An exciton in a polarizable monolayer

The Rytova–Keldysh attraction with screening length r₀ = 10 is v = ∫₀^∞ e^(−t) dt/√(r² + 100t²). In excitonic units the relative motion in the continuum plane has H = −½∇² + V, with V = −v. Enclose E, the lowest level with angular momentum m = 3.

Bounds are rounded outwards (lower ones down, upper ones up), and coefficients so as to lower each tangent and raise the parabola. Gaps and percentages come from the printed numbers.

On radial functions, with measure r dr, H = −½(d²/dr² + (1/r)d/dr) + 4.5/r² + V. Near 0, v ≈ 0.1 ln(11.23/r) + 0.01r, and far out v ≈ 1/r − 100/r³. Since V ≥ −1/r, the Coulomb level with no nodes, n = 7/2, gives E ≥ −1²/(2·3.5²) = −2/49. V is convex in 1/r, so it lies above its tangent at r = 17, −0.00963 − 0.6926/r. Hence E ≥ −0.00963 − 0.6926²/(2·3.5²) ≥ −0.02921. V is concave in r², so it lies below the parabola −0.0601 + 0.00004043r² that touches at r = 21. Its frequency is ω = √0.00008086, so E ≤ −0.0601 + 4ω ≤ −0.0241.

The positive function ψ = r³ (r + 7)^(1.05) exp(−0.236r) has
  Hψ/ψ = V − 0.027848 + 0.301/r + 0.7728/(r + 7) − 0.02625/(r + 7)².
Interval arithmetic shows that this exceeds −0.0285 everywhere, so by Barta's theorem E does too.
Some values, each from the unrounded v:
r | r·v | V | tangent | parabola | Hψ/ψ
0.6 | 0.179 | −0.299 | −1.16 | −0.0601 | 0.276
2 | 0.379 | −0.190 | −0.356 | −0.0599 | 0.0185
5 | 0.592 | −0.118 | −0.148 | −0.0591 | −0.0219
10 | 0.755 | −0.0755 | −0.0789 | −0.0561 | −0.0278
20 | 0.881 | −0.0441 | −0.0443 | −0.0439 | −0.0283
30 | 0.930 | −0.0310 | −0.0327 | −0.0237 | −0.0280
50 | 0.968 | −0.0194 | −0.0235 | 0.0410 | −0.0276
100 | 0.991 | −0.00991 | −0.0166 | 0.344 | −0.0275

Temple's E ≥ ⟨H⟩ − variance/(ρ − ⟨H⟩) needs a floor ρ under all but one level of m = 3. The tangent at r = 26, with n = 9/2, gives −0.00442 − 0.8005²/(2·4.5²) ≥ −0.02025. That is used as ρ. The trial φ = r³ (1 + 0.24r)exp(−0.24r) has Hφ = r³ (0.2304 − 0.006912r)exp(−0.24r) + Vφ, so ⟨H⟩ ≈ 0.01920 − 0.04735 = −0.02815, the first term being kinetic, with variance 8.23e-9. Subtracting 8.23e-9/0.0079 gives E ≥ −0.02816.

Lehmann's and Ritz's bounds from r³ (1 + αr)exp(−αr), with a geometric sequence of α chosen afresh in each row. The moments (uncertified) are Ritz's, and the variance is that of the mixture with the highest Temple bound. Gaps are relative to the binding at the best upper bound.
functions | first α | ratio | ⟨r⟩ | ⟨v⟩ | variance | lower | upper | gap/binding | seconds, given the α
1 | 0.24 | – | 20.1 | 0.0474 | 8.2e-9 | −0.0281515 | −0.0281504 | 3.9e-5 | 0.1
2 | 0.24 | 3 | 20.1 | 0.0474 | 2.5e-9 | −0.02815076 | −0.02815044 | 1.1e-5 | 0.006
3 | 0.24 | 1.5 | 20.1 | 0.0473 | 4.7e-10 | −0.028150643 | −0.028150597 | 1.6e-6 | 0.006
5 | 0.2 | 1.2 | 20.1 | 0.0473 | 4.5e-10 | −0.028150669 | −0.028150616 | 1.9e-6 | 0.009
8 | 0.2 | 1.2 | 20.1 | 0.0473 | 3.4e-12 | −0.02815061866 | −0.02815061823 | 1.5e-8 | 0.01

So −0.02815061866 ≤ E ≤ −0.02815061823. Half of the variance comes from r < 5.0 with one function, and from r < 1.9 with 8. Relative to the binding energy, the earlier lower bounds fall short of the best upper one by 45% (Coulomb), 3.8% (tangent) and 1.2% (Barta). With reduced mass 0.2 and mean permittivity 1.5, the units are 0.397 nm and 2420 meV, and the binding is about 68.1 meV.

Varying r₀:
r₀ | tangent | parabola | lower | upper
3.5 | −0.03697 | −0.0291 | −0.036091 | −0.036090
7 | −0.03231 | −0.0262 | −0.031244 | −0.031243
10 | −0.02921 | −0.0241 | −0.028151 | −0.028150
14 | −0.02603 | −0.02184 | −0.025042 | −0.025041
28 | −0.01941 | −0.01675 | −0.018653 | −0.018652